Bounds on an excitation energy: one C–C π bond and one lone pair of acrylic acid

Acrylic acid (C₃H₄O₂, SMILES C=CC(=O)O, with its heavy atoms numbered from the left). It lies in the xy plane. Bond lengths in Å: C1–C2 1.33. We keep 4 electrons in 6 localized RHF/6-31G* orbitals, and freeze the other 34. Filled in the mean field: 1 = p(O4), 2 = πz(C1–C2). Empty: 3 = πz*(C1–C2), 4 = outer p(O4), 5 = outer πz(C1–C2), 6 = outer d(O4). Outer orbitals lie beyond the valence shells.
H = Σ h_pq E_pq + ½ Σ (pq|rs) (E_pq E_rs − δ_qr E_ps), where E_pq = a†_p↑ a_q↑ + a†_p↓ a_q↓. It is defined by these rounded integrals, in millihartree, with h_pq = h_qp and (pq|rs) = (qp|rs) = (rs|pq). Any others are small, and are set to zero.
h11 = −1653, h22 = −1285, h33 = −953, h44 = −251, h55 = −353, h66 = 290, h14 = 188, h16 = −38, h23 = 51, h25 = 108, h35 = −4, h46 = −33
(11|11) = 733, (11|22) = 210, (11|33) = 202, (11|44) = 619, (11|55) = 202, (11|66) = 633, (22|22) = 447, (22|33) = 458, (22|44) = 201, (22|55) = 409, (22|66) = 218, (33|33) = 503, (33|44) = 194, (33|55) = 415, (33|66) = 210, (44|44) = 566, (44|55) = 193, (44|66) = 536, (55|55) = 400, (55|66) = 209, (66|66) = 618
(14|14) = 136, (16|16) = 108, (23|23) = 131, (25|25) = 64, (26|26) = 3, (35|35) = 54, (46|46) = 27
(11|14) = −177, (11|23) = −17, (11|25) = −14, (11|35) = 6, (11|46) = −3, (22|14) = −5, (22|16) = 19, (22|23) = −17, (22|25) = −80, (22|35) = 16, (22|46) = 13, (33|14) = −5, (33|16) = 19, (33|23) = 11, (33|25) = −97, (33|35) = 6, (33|46) = 13, (44|14) = −129, (44|23) = −12, (44|25) = −12, (44|35) = 4, (55|14) = −5, (55|16) = 16, (55|23) = −37, (55|25) = −70, (55|35) = 24, (55|46) = 11, (66|14) = −90, (66|23) = −15, (66|25) = −16, (66|35) = 6
(14|23) = 4, (16|25) = −3, (16|46) = 29, (23|25) = 8, (23|35) = −61, (25|35) = −17

How far is the second singlet level of one symmetry above the first, and what is that state made of? Answer with proved bounds. The answer is for this Hamiltonian, not the real molecule. The exact low levels and their states were computed first, by diagonalization. No proof relies on them, but they were used to pose the problem, and help to choose the symmetry, where to start, which bounds to try or keep and when to stop. A ket such as |2ud000⟩ is the normalized, spin-adapted configuration with those occupations n1, n2, …, where u and d are single electrons that raise and lower the running spin by ½ (Condon–Shortley phases, creators in orbital order). Numbers are shown rounded, so 0.00 need not be exactly zero, and bounds are rounded outwards. Any number whose inputs aren't all shown comes from unrounded values, and a list of the lowest or largest may stop within a tie.

Setting up
Every term of H conserves the parity of n2 + n3 + n5. E₁ ≤ E₂ ≤ … are the levels of H on the 57 singlet configurations of 4 electrons with n2 + n3 + n5 even.
Measure energies from ⟨220000|H|220000⟩ = 2h11 + 2h22 + (11|11) + (22|22) + 4(11|22) = −2·1653 − 2·1285 + 733 + 447 + 4·210 = −3856. The mean field of |220000⟩, F_pq = h_pq + Σ_r n_r [(pq|rr) − ½(pr|rq)], has F11 = −500, F22 = −418, F33 = 236, F44 = 1253, F55 = 805, F66 = 1881, F35 = 32 and F46 = −13, with the rest at most 1 in size.
The lowest diagonal energies:
  |220000⟩ at 0
  ⟨2ud000|H|2ud000⟩ = F33 − F22 − (22|33) + 2(23|23) = 236 + 418 − 458 + 2·131 = 458 (πz → πz*)
  ⟨202000|H|202000⟩ = 2F33 − 2F22 + (22|22) + (33|33) − 4(22|33) + 2(23|23) = 2·236 + 2·418 + 447 + 503 − 4·458 + 2·131 = 688 (πz² → πz*²)

A lower bound on E₃
Bounds on E₃, E₄, E₅ and E₆ were sought with four model spaces from a greedy search, and the one below was picked for a wide gap, favouring fewer states to follow. Gershgorin's theorem, with positive weights w, comes from a square (w_g c_f ± w_f c_g)² in the amplitudes of each two coupled configurations. Outside a chosen model space, it puts H above the diagonal matrix G_f = H_ff − R_f/w_f, with R_f = Σ |H_fg| w_g over the others outside. If the model space has m configurations, then by min-max level m + 1 is at least the lowest row G_f.
Take |220000⟩ and |2ud000⟩ as the model space. Equal weights give:
  |202000⟩: 688 − (136 to |002200⟩ + 108 to |002002⟩ + 86.3 to |2u00d0⟩ + 86.1 to 5 others) = 271.6
  |2u00d0⟩: 942 − (136 to |0u02d0⟩ + 108 to |0u00d2⟩ + 86 to |202000⟩ + 79 to 10 others) = 533
The other 53 rows are at least 886. So E₃ ≥ 271. No weights can lift every row above a configuration's second-order energy, the lowest root of t = H_ff − Σ H_fg²/(H_gg − t), since each neighbour g needs w_g ≥ |H_fg| w_f/(H_gg − t). The lowest root, for |202000⟩, is t = 688 − 86²/(942 − t) − 136²/(3293 − t) − 108²/(4491 − t) − … = 649. The true limit for weights is 647 (computed), the lowest level outside the model space if every coupling is made negative. To reach a target t, start at w = 1 and keep raising each weight to the first whole number above R_f/(H_ff − t).
Take the target t = 640, which bisection finds to be the highest multiple of 20 that weights of up to 99 reach. Two rows fall short, needing 416/48 = 8.7 for |202000⟩ and 409/302 = 1.4 for |2u00d0⟩. The weights settle at 30 for |202000⟩; 10 for |2u00d0⟩; 3 for |20u0d0⟩; 2 for |200020⟩ and |002200⟩; 1 elsewhere. For example:
  |202000⟩: 688 − (86·10 to |2u00d0⟩ + 136·2 to |002200⟩ + 288 to 6 others)/30 = 641
  |2u00d0⟩: 942 − (86.3·30 to |202000⟩ + 136 to |0u02d0⟩ + 275 to 11 others)/10 = 642
So E₃ ≥ 640.

Trial states for E₁ and E₂
The eigenvalues θ₁ ≤ θ₂ ≤ … of H in a trial space of selected configurations (Ritz values) bound the levels from above. Their unit vectors φ_k, with the largest coefficient positive, have residuals r_k = (H − θ_k)φ_k outside that space. Select |220000⟩ and |2ud000⟩, and follow two states. Their matrix's lower triangle:
  |220000⟩: 0
  |2ud000⟩: 0, 458
Then θ = (0.0, 458.0) and |r|² = (51700, 39600). Here φ₁ = 1.00|220000⟩; φ₂ = 1.00|2ud000⟩. Lehmann's bound is Temple's for m states at once. If level m + 1 is at least β > θ_m, then levels 1 to m are at least the eigenvalues, in order, of the matrix L_kl = θ_k δ_kl − r_k·r_l/√((β − θ_k)(β − θ_l)). With β = 640, L11 = 0.0 − 51660/640 = −80.7, L22 = 458.0 − 39560/182 = 240.6 and L12 = −2790/√(640·182) = −8.2. Its eigenvalues give E₁ ≥ −81 and E₂ ≥ 240. From here, aim for a window of at most 20 on E₂ − E₁.
Large residuals:
  |202000⟩: H_ff = 688, r₁ = 131, r₂ = 40
  |20u0d0⟩: H_ff = 1254, r₁ = 11, r₂ = −78
  |200020⟩: H_ff = 1785, r₁ = 64, r₂ = −24
  |020200⟩: H_ff = 2601, r₁ = 136, r₂ = 0
  |020002⟩: H_ff = 3797, r₁ = 108, r₂ = 0
  |0ud200⟩: H_ff = 3061, r₁ = 0, r₂ = 136
  |0ud002⟩: H_ff = 4258, r₁ = 0, r₂ = 108
This step's goal is to bring the window on E₂ below 9.2. Steps of up to six configurations were tried, but the best of each size falls short of that, so settle for a smaller one. Add all but |200020⟩ and |020002⟩, the best five of these for the windows on E₁ and E₂. Then θ = (−31.0, 434.6) and |r|² = (15400, 3820). With β = 640, L11 = −31.0 − 15400/671 = −54.0, L22 = 434.57 − 3825/205.4 = 415.95 and L12 = 437/√(671·205.4) = 1.2. Its eigenvalues give E₁ ≥ −54.1 and E₂ ≥ 415.9. Choosing by |r₁| gives θ = (−35.4, 443.6), |r|² = (1850, 32000), E₁ ≥ −38.3, E₂ ≥ 280.9.
Large residuals:
  |2u00d0⟩: H_ff = 942, r₁ = 16, r₂ = 40
  |200020⟩: H_ff = 1785, r₁ = 53, r₂ = −29
  |020002⟩: H_ff = 3797, r₁ = 105, r₂ = −4.3
Add |020002⟩, the best one of these for the windows on E₁ and E₂. Then θ = (−33.9, 434.6) and |r|² = (4610, 3800). With β = 640, L11 = −33.899 − 4610/674 = −40.7, L22 = 434.56 − 3800/205 = 416.0 and L12 = −48.2/√(674·205) = −0.13. Its eigenvalues give E₁ ≥ −40.8 and E₂ ≥ 416.0. Instead, |2u00d0⟩ gives θ = (−31.3, 431.3), |r|² = (15200, 2820), E₁ ≥ −53.9, E₂ ≥ 417.7; |200020⟩ gives θ = (−32.6, 433.9), |r|² = (12700, 3090), E₁ ≥ −51.5, E₂ ≥ 418.9.
The largest |r| are 53 on |200020⟩, 40 on |2u00d0⟩ and 31 on |002200⟩. This step's goal is to bring the window on E₂ below 12. Of the cuts on |r| that were tried (50 and 30), take the highest that meets the goal. Add all above 30, which takes the trial space from eight to 11 configurations. Then θ = (−35.96, 430.29) and |r|² = (686, 1270). With β = 640, L11 = −35.9599 − 686/676 = −36.975, L22 = 430.29 − 1273/210 = 424.2 and L12 = −372/√(676·210) = −0.99. Its eigenvalues give E₁ ≥ −36.98 and E₂ ≥ 424.2.

Result
E₂ lies in [424.2, 430.29] and E₁ lies in [−36.98, −35.95]. So the excitation energy, E₂ − E₁, is between 424.2 + 35.95 = 460.15 and 430.29 + 36.98 = 467.27, or in [12.52, 12.72] eV. Diagonalization gives E₂ − E₁ = 466.0 (computed).

The state of E₂
Here φ₁ = 0.98|220000⟩ − 0.18|202000⟩ − 0.05|020200⟩ − 0.03|200020⟩ + …; φ₂ = 0.97|2ud000⟩ − 0.17|202000⟩ + 0.09|20u0d0⟩ − 0.08|2u00d0⟩ + …. As E₁ ≤ −35.95 and E₃ ≥ 640, every other level is at least 209 from θ₂. The part of φ₂ on those levels is then at most |r| over that distance, so φ₂ is within arcsin(35.7/209.7) = 0.18 radians of the true state. Angles obey the triangle inequality, so in the true state these configurations have the weights:
  |2ud000⟩: cos²(arccos 0.974 ± 0.18), in [0.84, 1.00]
  |202000⟩: cos²(arccos 0.172 ± 0.18), in [0.00, 0.12]

A second case: 4 electrons in a triplet, with the same Hamiltonian

How far is the second triplet level of one symmetry above the first, and what is that state made of? Answer with proved bounds. Again the exact levels and states were used to pose the problem, and help to choose the symmetry, where to start, which bounds to try or keep and when to stop.

Setting up
Every term of H conserves the parity of n2 + n3 + n5. E₁ ≤ E₂ ≤ … are the levels of H on the 51 triplet configurations of 4 electrons with n2 + n3 + n5 even.
Measure energies from ⟨2uu000|H|2uu000⟩ = 2h11 + h22 + h33 + (11|11) + 2(11|22) + 2(11|33) + (22|33) − (23|23) = −2·1653 − 1285 − 953 + 733 + 2·210 + 2·202 + 458 − 131 = −3660. The mean field of |2uu000⟩ has F11 = −508, F22 = −249, F33 = 95, F44 = 1246, F55 = 816, F66 = 1874.5, F23 = 14, F25 = −26.5, F35 = 23 and F46 = −13, with the rest at most 1 in size.
The lowest diagonal energies:
  |2uu000⟩ at 0
  ⟨2u00u0|H|2u00u0⟩ = F55 − F33 + ½(33|33) − (33|55) + ½(23|23) − ½(25|25) + ½(35|35) = 816 − 95 + ½·503 − 415 + ½·131 − ½·64 + ½·54 = 618 (πz* → outer πz(C1–C2))
  |u20u00⟩ at 938

A lower bound on E₃
The bootstrap with a penalty was tried first, without success. Bounds on E₃, E₄, E₅ and E₆ were sought with four model spaces from a greedy search, and the one below was picked for a wide gap, favouring fewer states to follow.
Take |2uu000⟩ and |2u00u0⟩ as the model space. Equal weights give:
  |u20u00⟩: 938 − (131 to |u02u00⟩ + 64 to |u00u20⟩ + 10 to |u2000u⟩ + 41 to 11 others) = 692
  |20u0u0⟩: 950 − (136 to |00u2u0⟩ + 108 to |00u0u2⟩ + 4.9 to |uu0du0⟩ + 18.4 to 9 others) = 682.7
The other 47 rows are at least 878. So E₃ ≥ 682. The lowest root, for |u20u00⟩, is t = 938 − 131²/(1628 − t) − 64²/(2723 − t) − 10²/(1552 − t) − … = 911. The true limit for weights is 909 (computed).
Take the target t = 900, which bisection finds to be the highest multiple of 20 that weights of up to 20 reach. Three rows fall short, needing 246/38 = 6.5 for |u20u00⟩, 267/50 = 5.3 for |20u0u0⟩ and 390/368.5 = 1.1 for |uduu00⟩. The weights settle at 18 for |u20u00⟩; 6 for |20u0u0⟩; 4 for |u02u00⟩; 2 for |uduu00⟩, |uuud00⟩ and |uudu00⟩; 1 elsewhere. For example:
  |u20u00⟩: 938 − (131·4 to |u02u00⟩ + 64 to |u00u20⟩ + 61 to 12 others)/18 = 902
  |20u0u0⟩: 950 − (136 to |00u2u0⟩ + 108 to |00u0u2⟩ + 23.3 to 10 others)/6 = 905
So E₃ ≥ 900.

Trial states for E₁ and E₂
Select |2uu000⟩ and |2u00u0⟩, and follow two states. Their matrix's lower triangle:
  |2uu000⟩: 0
  |2u00u0⟩: 16, 618
Then θ = (−0.4, 618.4) and |r|² = (32100, 30200). Here φ₁ = 1.00|2uu000⟩ − 0.03|2u00u0⟩; φ₂ = 1.00|2u00u0⟩ + 0.03|2uu000⟩. With β = 900, L11 = −0.4 − 32100/900 = −36.07, L22 = 618.41 − 30200/282 = 511 and L12 = −181/√(900·282) = −0.36. Its eigenvalues give E₁ ≥ −36.1 and E₂ ≥ 511. From here, aim for a window of at most 5 on E₂ − E₁.
Large residuals:
  |0uu200⟩: H_ff = 2603, r₁ = 1.00·136 = 136, r₂ = 3.5
  |0uu002⟩: H_ff = 3800, r₁ = 1.00·108 = 108, r₂ = 2.8
  |0u02u0⟩: H_ff = 3219, r₁ = −3.5, r₂ = 1.00·136 = 136
  |0u00u2⟩: H_ff = 4416, r₁ = −2.8, r₂ = 1.00·108 = 108
This step's goal is to bring the window on E₂ below 2.3. Steps of one configuration were tried first, but the best falls short of that. Add |0u02u0⟩ and |0u00u2⟩, the best two of these for the windows on E₁ and E₂. Then θ = (−0.420, 608.352) and |r|² = (32100, 89.4). With β = 900, L11 = −0.4196 − 32090/900.4 = −36.06, L22 = 608.3517 − 89.37/291.65 = 608.0453 and L12 = −840/√(900.4·291.65) = −1.6. Its eigenvalues give E₁ ≥ −36.1 and E₂ ≥ 608.049. Choosing by |r₁| gives θ = (−10.467, 618.406), |r|² = (1980, 30200), E₁ ≥ −12.650, E₂ ≥ 511.1.
Large residuals:
  |20u0u0⟩: H_ff = 950, r₁ = −44, r₂ = −4.1
  |u0udu0⟩: H_ff = 2298, r₁ = 0.12, r₂ = −4.6
  |0uu200⟩: H_ff = 2603, r₁ = 136, r₂ = 2.9
  |0uu002⟩: H_ff = 3800, r₁ = 108, r₂ = 2.4
This step's goal is to bring the window on E₁ below 4.3. Steps of one configuration were tried first, but the best falls short of that. Add |0uu200⟩ and |0uu002⟩, the best two of these for the windows on E₁ and E₂. Then θ = (−10.474, 608.346) and |r|² = (1960, 74.8). With β = 900, L11 = −10.474 − 1957/910 = −12.62, L22 = 608.3458 − 74.8/291.7 = 608.089 and L12 = −180/√(910·291.7) = −0.35. Its eigenvalues give E₁ ≥ −12.63 and E₂ ≥ 608.089. Choosing by |r₂| gives θ = (−2.444, 608.28902), |r|² = (30200, 50.3), E₁ ≥ −35.88, E₂ ≥ 608.119.

Result
The states that were shown but not kept give E₂ ≥ 608.119 and E₂ ≤ 608.29.
E₂ lies in [608.119, 608.29] and E₁ lies in [−12.63, −10.474]. So the excitation energy, E₂ − E₁, is between 608.119 + 10.474 = 618.593 and 608.29 + 12.63 = 620.92, or in [16.832, 16.897] eV. Diagonalization gives E₂ − E₁ = 620.77 (computed).

The state of E₂
Here φ₁ = 1.00|2uu000⟩ − 0.05|0uu200⟩ − 0.03|0uu002⟩ − 0.03|2u00u0⟩ + …; φ₂ = 1.00|2u00u0⟩ − 0.05|0u02u0⟩ − 0.03|0u00u2⟩ + 0.03|2uu000⟩ + …. As E₁ ≤ −10.474 and E₃ ≥ 900, every other level is at least 291 from θ₂. The part of φ₂ on those levels is then at most |r| over that distance, so φ₂ is within arcsin(8.65/291.7) = 0.03 radians of the true state. Angles obey the triangle inequality, so in the true state these configurations have the weights:
  |2u00u0⟩: cos²(arccos 0.998 ± 0.03), in [0.99, 1.00]